Torsional levels of fluorosulfuric acid

Let φ be the F–S–O–H dihedral angle of fluorosulfuric acid (SMILES O=S(=O)(O)F). In cm⁻¹, on 2π-periodic functions,

H = −F d²/dφ² + V, F = 20.8, V = 576 + 210 cos φ + 570 cos 2φ + 122 cos 3φ.

V was fitted to MP2/def2-TZVPP energies along a relaxed scan (rms error 4 cm⁻¹), and F to the inverse reduced moment of inertia; the rounded numbers define H. Let E₀ < E₁ < … be the levels whose states are even in φ. Bound the ground level E₀ and the spacings above it, and find what they prove about the shape of fluorosulfuric acid. All claims are about this model, not about experiment.

Bounds, including derived ones, the tabulated min U and any figure marked "at least", are rounded outwards (lower ones down, upper ones up). Percentages come from the printed numbers.

Between 0° and 180°, V peaks at 0° (1478.0) and 180° (814.0). The well at 86° has V = 0.81 and V″ = 2461.6, so its harmonic quantum is √(2·20.8·2461.6) = 320.00 and its harmonic ground level 160.81.

For any S(φ), Barta's inequality with exp S gives E₀ ≥ min U, where U = V − 20.8(S″ + S′²). A cosine series S makes U a polynomial in cos φ, whose minimum is checked by Sturm's theorem.

S = 0.41 cos φ − 1.72 cos 2φ gives U ≈ 451.2 + 247.9 cos φ + 428.6 cos 2φ + 92.7 cos 3φ + 123.1 cos 4φ, with the minima 139.0 at 78° and 138.8 at 113°.

S = −0.084 cos φ − 1.73 cos 2φ − 0.134 cos 3φ gives a U with the minima 143.74 at 74° and 143.69 at 103°.

S = −0.0202 cos φ − 2.207 cos 2φ − 0.1137 cos 3φ − 0.1077 cos 4φ gives a U with the minima 151.64 at 67°, 151.60 at 92° and 151.63 at 119°.

cosines in S | best min U found | distance to the upper bound 153.298071, relative to the zero-point energy 152 | time
1 | 0.8 | 100% | 60 ms
2 | 138.7 | 9.6% | 90 ms
3 | 143.6 | 6.4% | 100 ms
4 | 151.5 | 1.2% | 200 ms
6 | 152.93 | 0.24% | 300 ms
8 | 153.18 | 0.078% | 400 ms
12 | 153.279 | 0.013% | 900 ms

Excited levels need another argument. Keep cos mφ for m ≤ M. Within the omitted waves H ≥ 20.8m², and only the first 3 of them couple back, so a finite matrix bounds every level from below. That floor passes E₁ only from m ≈ √(438.6/20.8) = 4.6. The upper ends are Ritz values, and the results after this table use M = 16.

M | E₀ | E₁ | time
4 | [147, 160] | [274, 520] | 3 ms
8 | [153.288, 153.330] | [438.33, 439.00] | 5 ms
12 | [153.298068, 153.298084] | [438.555404, 438.555444] | 7 ms
16 | [153.298070, 153.298071] | [438.555411, 438.555412] | 10 ms

In this table Barta's bound with 4 cosines is passed at M = 8. The lowest harmonic level, 160.81, is too high by at least 7.5.

With E₁ in [438.555411, 438.555412], the spacing E₁ − E₀ is 285.25 to 285.26. The same truncation works in the other sector, where the bounds are subtracted before rounding. Among sin mφ, the lowest level is 0.0026425 to 0.0026426 above E₀. E₀ is about 660.7 below the lowest peak, at 180°.

Gaps and ratios use the printed bounds unless stated. Intermediate decimals and uncertified values are each rounded from full precision.